Model of an ion on sidebands of two modes with a Kerr term: lowest level of a sector

A doublet (σz = ±1, σ₊ = σ₋† = |↑⟩⟨↓|) couples to untruncated oscillators a and b. In units of a's quantum,
H = a†a + 1.25b†b + 0.25σz + 0.1a†²a² + 0.6(a²σ₊ + a†²σ₋) + 0.6(b†σ₊ + bσ₋).
Enclose the lowest energy E among the states that H connects to |0,1,↓⟩ (no quanta in a, one in b).

Bounds are rounded outwards (lower ones down, upper ones up). Gaps, misses and percentage errors come from the printed numbers.

a²σ₊ annihilates |0,1,↓⟩, and b†σ₊ and a†²σ₋ alternately generate |0,1,↓⟩, |0,2,↑⟩, |2,2,↓⟩, |2,3,↑⟩, |4,3,↓⟩, …. In this chain d(n) = ⟨n|H|n⟩ and β(n) = ⟨n−1|H|n⟩², counting sites from 0.
|2j,j+1,↓⟩: d(2j) = 2j + 1.25(j+1) − 0.25 + 0.1(2j)(2j−1) = 0.4j² + 3.05j + 1, β(2j) = 0.36(2j)(2j−1).
|2j,j+2,↑⟩: d(2j+1) = 2j + 1.25(j+2) + 0.25 + 0.1(2j)(2j−1) = 0.4j² + 3.05j + 2.75, β(2j+1) = 0.36(j+2).
Thus d = 1, 2.75, 4.45, 6.2, 8.7, 10.45, 13.75, 15.5, … and β = 0, 0.72, 0.72, 1.08, 4.32, 1.44, 10.8, 1.8, ….

For any weight q > 0, a link can lower the energy by at most qψ(n)² + (β/q)ψ(n−1)², by a completed square. So H ≥ diag R, with R(n) = d(n) − q(n) − β(n+1)/q(n+1) and q(0) = 0. The weights q(2j) = 1.2(2j) and q(2j+1) = 0.9(j+2) give
R(2j) = 0.4j² + 3.05j + 1 − 1.2(2j) − 0.4 = 0.4j² + 0.65j + 0.6,
R(2j+1) = 0.4j² + 3.05j + 2.75 − 0.9(j+2) − 0.3(2j+1) = 0.4j² + 1.55j + 0.65.
So R = 0.6, 0.65, 1.65, 2.6, 3.5, … and E ≥ R(0) = 0.6.

Now keep sites 0 to 3 exact. For the tail, q(2j) = 1.6(2j) and q(2j+1) = 1.6(j+2) give
R(2j) = 0.4j² + 3.05j + 1 − 1.6(2j) − 0.225 = 0.4j² − 0.15j + 0.775,
R(2j+1) = 0.4j² + 3.05j + 2.75 − 1.6(j+2) − 0.225(2j+1) = 0.4j² + j − 0.675.
Beyond site 3, R(n) ≥ R(4) = 2.075 ≥ x = 0.624, so there the pivots of H − x, eliminated inwards by p(n) = d(n) − x − β(n+1)/p(n+1), are at least q(n). From q(4) = 6.4, rounding down:
p(3): 5.576 − 4.32/6.4 → 4.901
p(2): 3.826 − 1.08/4.901 → 3.605
p(1): 2.126 − 0.72/3.605 → 1.926
p(0): 0.376 − 0.72/1.926 → 0.002
All are positive, so E ≥ 0.624. The state ψ = (20, −9, 2) has Σψ² = 485 and Σdψ² = 400 + 222.75 + 17.8 = 640.55, and the links subtract 2(180√0.72 + 18√0.72) ≥ 336.01, so ⟨H⟩ ≤ (640.55 − 336.01)/485 ≤ 0.628.

The coupling lowers the level by S = d(0) − E ≈ 0.374. Each row is a separate certificate, whose pivots keep more digits than the worked ones.
last site kept | lower (pivots) | upper (chain cut there) | gap/S | time
1 | 0.621 | 0.657 | 0.096 | 3 ms
2 | 0.6258 | 0.6278 | 0.0053 | 4 ms
3 | 0.62584 | 0.62609 | 6.7e-4 | 4 ms
4 | 0.6258977 | 0.6259037 | 1.6e-5 | 6 ms
5 | 0.62589936 | 0.62589987 | 1.4e-6 | 3 ms
6 | 0.6258995056 | 0.6258995124 | 1.8e-8 | 3 ms

The bound 0.6 misses by 6.9% of S, of which 70% is ⟨R⟩ − R(0) and 30% the dropped squares. Uncertified, ⟨a†a⟩ ≈ 0.0187, ⟨b†b⟩ ≈ 1.17 and ⟨σz⟩ ≈ −0.677.

Second-order perturbation theory about site 0 gives 1 − 0.72/1.75 ≈ 0.5886, which is too low by 10% of S. Fourth order adds (0.72/1.75²)(0.72/1.75 − 0.72/3.45) ≈ 0.0477, and the sum, 0.6363, is too high by 2.8% of S.

With the couplings scaled by λ, new round weights, and the miss and S taken from each row's upper bound:
λ | bound from the least R | E | its miss/S
0.25 | 0.97000 | [0.97446, 0.97447] | 18%
0.5 | 0.89375 | [0.89992, 0.89993] | 6.2%
1.5 | 0.1900 | [0.2246, 0.2247] | 4.5%
2 | −0.440 | [−0.277, −0.276] | 13%
3 | −2.450 | [−1.761, −1.760] | 25%